Positive operators on three qubits: is (A + B)² ≥ A²?

X, Y, Z are Pauli matrices, and a string is a product of them. Show that A and B are nonnegative, and decide whether (A + B)² ≥ A², as it would be for numbers.
  (a) A = 7 + 3X₁ + 3Z₂ − X₁Z₂; B = 6 − X₁ − 4Y₁Y₂ + 3X₂Z₃
  (b) A = 7 − X₁ − 2Z₂ + 4X₁Z₂; B = 4 + X₁ + Y₁Y₂ + X₂Z₃
  (c) A = 9 + 4X₁ − Z₂ + 4X₁Z₂; B = 6 − 3X₁ + 4Y₁Y₂ − X₂Z₃
  (d) A = 6 − 3X₁ + Z₂ − 2X₁Z₂; B = 7 + 2X₁ − Y₁Y₂ − 3X₂Z₃

Bounds are rounded outwards (lower ones down, upper ones up).

(a) A sum Σ aP of mutually anticommuting strings squares to Σ a², so it is at least −√(Σ a²). Splitting the terms into such groups,
  3X₁ + 3Z₂ − X₁Z₂ ≥ −7 (term by term)
and A ≥ 0. Likewise
  −4Y₁Y₂ + 3X₂Z₃ ≥ −√(16 + 9) = −5
  −X₁ ≥ −1
and B ≥ 0. If A and B commuted, that would settle it. But AB − BA = −24iZ₁Y₂ + 24iY₁X₂ + 18iY₂Z₃ − 6iX₁Y₂Z₃.

Anticommuting pairs drop out of the symmetric product: AB + BA = 78 + 18X₁X₂Z₃ + 22X₁ − 18X₁Z₂ + 38Z₂ + 8Z₁X₂ − 56Y₁Y₂ + 42X₂Z₃, and B² = 62 − 6X₁X₂Z₃ − 12X₁ − 48Y₁Y₂ + 36X₂Z₃. The question is whether M = (A + B)² − A² = AB + BA + B² = 140 + 2H is nonnegative, where H = 6X₁X₂Z₃ + 5X₁ − 9X₁Z₂ + 19Z₂ + 4Z₁X₂ − 52Y₁Y₂ + 39X₂Z₃.

Take these blocks side by side (unnormalized, with Z = 1 on ↑):
  4|↑↑⟩ + 7|↑↓⟩ + 3|↓↑⟩ − 3|↓↓⟩ on sites 1 and 2, with ⟨X₁⟩ = −18/83, ⟨X₂⟩ = 38/83, ⟨Z₂⟩ = −33/83, ⟨X₁X₂⟩ = 18/83, ⟨X₁Z₂⟩ = ⟨Y₁Y₂⟩ = 66/83, ⟨Z₁X₂⟩ = 74/83
  |↓⟩ on site 3, with ⟨Z₃⟩ = −1
A term's mean is the product of its parts' means in the blocks. This gives ⟨H⟩ = 6·(18/83)·(−1) + 5·(−18/83) − 9·(66/83) + 19·(−33/83) + 4·(74/83) − 52·(66/83) + 39·(38/83)·(−1) = −6037/83 ≤ −72.7349. Then ⟨M⟩ = 140 + 2·(−6037/83) = −454/83 ≤ −5.4698, so the inequality is false. M's least eigenvalue (uncertified) is about −5.777.

(b) Grouping the terms,
  −X₁ − 2Z₂ + 4X₁Z₂ ≥ −7 (term by term)
and A ≥ 0. Likewise
  Y₁Y₂ + X₂Z₃ ≥ −√(1 + 1) = −√2
  X₁ ≥ −1
and B ≥ 3 − √2 ≥ 1.58. But AB − BA = −2iZ₁Y₂ + 4iY₁X₂ − 4iY₂Z₃ + 8iX₁Y₂Z₃.

Now AB + BA = 54 − 2X₁X₂Z₃ + 6X₁ + 28X₁Z₂ − 8Z₂ + 8Z₁X₂ + 14Y₁Y₂ + 14X₂Z₃, and B² = 19 + 2X₁X₂Z₃ + 8X₁ + 8Y₁Y₂ + 8X₂Z₃. The question is whether M = AB + BA + B² = 73 + 2H is nonnegative, where H = 7X₁ + 14X₁Z₂ − 4Z₂ + 4Z₁X₂ + 11Y₁Y₂ + 11X₂Z₃.

Grouping again,
  7X₁ + 11Y₁Y₂ ≥ −√(49 + 121) = −√170
  4Z₁X₂ − 4Z₂ ≥ −√(16 + 16) = −4√2
  14X₁Z₂ + 11X₂Z₃ ≥ −√(196 + 121) = −√317
So M ≥ 73 − 8√2 − 2√170 − 2√317 ≥ 0.0004, and here the inequality holds. M's least eigenvalue is about 13.345.

(c) Grouping the terms,
  4X₁ − Z₂ + 4X₁Z₂ ≥ −9 (term by term)
and A ≥ 0. Likewise
  −3X₁ + 4Y₁Y₂ ≥ −√(9 + 16) = −5
  −X₂Z₃ ≥ −1
and B ≥ 0. But AB − BA = 32iZ₁Y₂ + 8iY₁X₂ + 2iY₂Z₃ − 8iX₁Y₂Z₃.

Now AB + BA = 84 − 8X₁X₂Z₃ − 6X₁ + 54X₁Z₂ − 36Z₂ + 32Z₁X₂ + 72Y₁Y₂ − 18X₂Z₃, and B² = 62 + 6X₁X₂Z₃ − 36X₁ + 48Y₁Y₂ − 12X₂Z₃. The question is whether M = AB + BA + B² = 146 + 2H is nonnegative, where H = −X₁X₂Z₃ − 21X₁ + 27X₁Z₂ − 18Z₂ + 16Z₁X₂ + 60Y₁Y₂ − 15X₂Z₃.

Take these blocks side by side:
  2|↑↑⟩ + 5|↑↓⟩ − 6|↓↑⟩ + 4|↓↓⟩ on sites 1 and 2, with ⟨X₁⟩ = 16/81, ⟨X₂⟩ = −28/81, ⟨Z₂⟩ = −1/81, ⟨X₁X₂⟩ = −44/81, ⟨X₁Z₂⟩ = −64/81, ⟨Y₁Y₂⟩ = −76/81, ⟨Z₁X₂⟩ = 68/81
  |↓⟩ on site 3, with ⟨Z₃⟩ = −1
This gives ⟨H⟩ = −(−44/81)·(−1) − 21·(16/81) + 27·(−64/81) − 18·(−1/81) + 16·(68/81) + 60·(−76/81) − 15·(−28/81)·(−1) = −1994/27 ≤ −73.8518. Then ⟨M⟩ = 146 + 2·(−1994/27) = −46/27 ≤ −1.7037, so the inequality is false. M's least eigenvalue is about −2.091.

(d) Grouping the terms,
  −3X₁ + Z₂ − 2X₁Z₂ ≥ −6 (term by term)
and A ≥ 0. Likewise
  −Y₁Y₂ − 3X₂Z₃ ≥ −√(1 + 9) = −√10
  2X₁ ≥ −2
and B ≥ 5 − √10 ≥ 1.83. But AB − BA = 6iZ₁Y₂ + 2iY₁X₂ − 6iY₂Z₃ + 12iX₁Y₂Z₃.

Now AB + BA = 72 + 18X₁X₂Z₃ − 18X₁ − 24X₁Z₂ + 6Z₂ + 4Z₁X₂ − 12Y₁Y₂ − 36X₂Z₃, and B² = 63 − 12X₁X₂Z₃ + 28X₁ − 14Y₁Y₂ − 42X₂Z₃. The question is whether M = AB + BA + B² = 135 + 2H is nonnegative, where H = 3X₁X₂Z₃ + 5X₁ − 12X₁Z₂ + 3Z₂ + 2Z₁X₂ − 13Y₁Y₂ − 39X₂Z₃.

Grouping again,
  5X₁ + 2Z₁X₂ ≥ −√(25 + 4) = −√29
  3Z₂ − 13Y₁Y₂ − 39X₂Z₃ ≥ −√(9 + 169 + 1521) = −√1699
  −12X₁Z₂ + 3X₁X₂Z₃ ≥ −√(144 + 9) = −3√17
So M ≥ 135 − 6√17 − 2√29 − 2√1699 ≥ 17.053, and here the inequality holds. M's least eigenvalue is about 32.216.